The quadrupole polarizability of a Coulomb well with a repulsive 1/r² core, in two dimensions

One particle moves in the 2D continuum with H = −½∇² + V and V = 18/r² − 13/(2r). The positive function ψ = r⁶ exp(−r) solves Hψ = Eψ with E = −1/2, and so is the ground state. For W = r² cos 2φ, bound α = 2⟨Wψ|(H − E)⁻¹|Wψ⟩/⟨ψ|ψ⟩ from both sides, using only averages in ψ. Bounds are rounded outwards. Widths are taken from the printed bounds; other table entries, intermediate steps and diagnostics use unrounded values.

As an exception, percentages come from the printed numbers.

The density ψ² has ⟨r²⟩ = 105/2, ⟨r³⟩ = 420, ⟨r⁴⟩ = 3570, ⟨r⁵⟩ = 32130 and ⟨r⁶⟩ = 305235. With u = rψ′/ψ, ⟨u²r²⟩ = 420, ⟨u²r³⟩ = 4410 and ⟨u²r⁴⟩ = 48195, and by parts ⟨2urᵏ⟩ = −(k + 2)⟨rᵏ⟩. The angular factor Y = cos 2φ has mean square 1/2, and −r²∇²Y = 4Y.

For a trial response Fψ, the energy above E is ½⟨|∇F|²⟩, so Hylleraas's principle reads α ≥ ⟨4FW − |∇F|²⟩. With F = f(r)Y this is (1/2)⟨4fr² − f′² − 4f²/r²⟩. The best multiple of r² gives Kirkwood's α ≥ (1/2)×7140²/420 = 60690. Adding r³ gives the matrix [420, 4200; 4200, 46410] and source v = (7140, 64260), so f = 697r²/21 − 34r³/21 and α ≥ (1/2)×132940 = 66470.

From above, take any flow J that carries the induced charge, −∇·(ψ²J) = 2ψ²W. Then ⟨4FW − |∇F|²⟩ = ⟨|J|² − |J − ∇F|²⟩, so α ≤ ⟨|J|²⟩ (Thomson's principle), with no need for a gap. For J = aY r̂ + br∇Y, any a(r) fixes 4b = 2r³ + ra′ + (1 + 2u)a, and α ≤ (1/2)⟨a² + 4b²⟩. A purely angular flow gives α ≤ (1/2)⟨r⁶⟩ = 305235/2 ≈ 152700. For a = cr, the bound is (1/8)[1220940 − 2×28560c + Bc²], with B = 4×420 − 8×(105/2) = 1260. At c = 68/3 it is α ≤ 143395/2 ≈ 71700. Two terms have B = [1260, 11340; 11340, 110670] and the source 4v, so a = 68r/3 and α ≤ 143395/2 ≈ 71698.

With n terms on each side (powers 2, 3, 1, 4, … in f, and one lower in a):
n | ms | α ≥ | α ≤ | width/α
1 | 0.7 | 60600 | 71700 | 16%
2 | 2 | 66400 | 71700 | 7.4%
3 | 3 | 71272 | 71372 | 0.14%
4 | 6 | 71343 | 71370 | 0.038%
6 | 11 | 71366.0 | 71368.8 | 0.0039%
8 | 18 | 71368.25 | 71368.65 | 0.00056%
12 | 45 | 71368.616 | 71368.635 | 2.7×10⁻⁵%

Before rounding, the width is exactly ⟨|J − ∇F|²⟩. The flow accounts for 3.0% of it at n = 1 and 6.3% at n = 2. Kirkwood's value, 60690, is 15% too low. Read backwards with the last row, Unsöld's α ≤ 2⟨W²⟩/Δ limits the gap Δ from E to this channel's spectrum to at most 0.05003. The continuum is 1/2 above E, so the channel holds a bound state.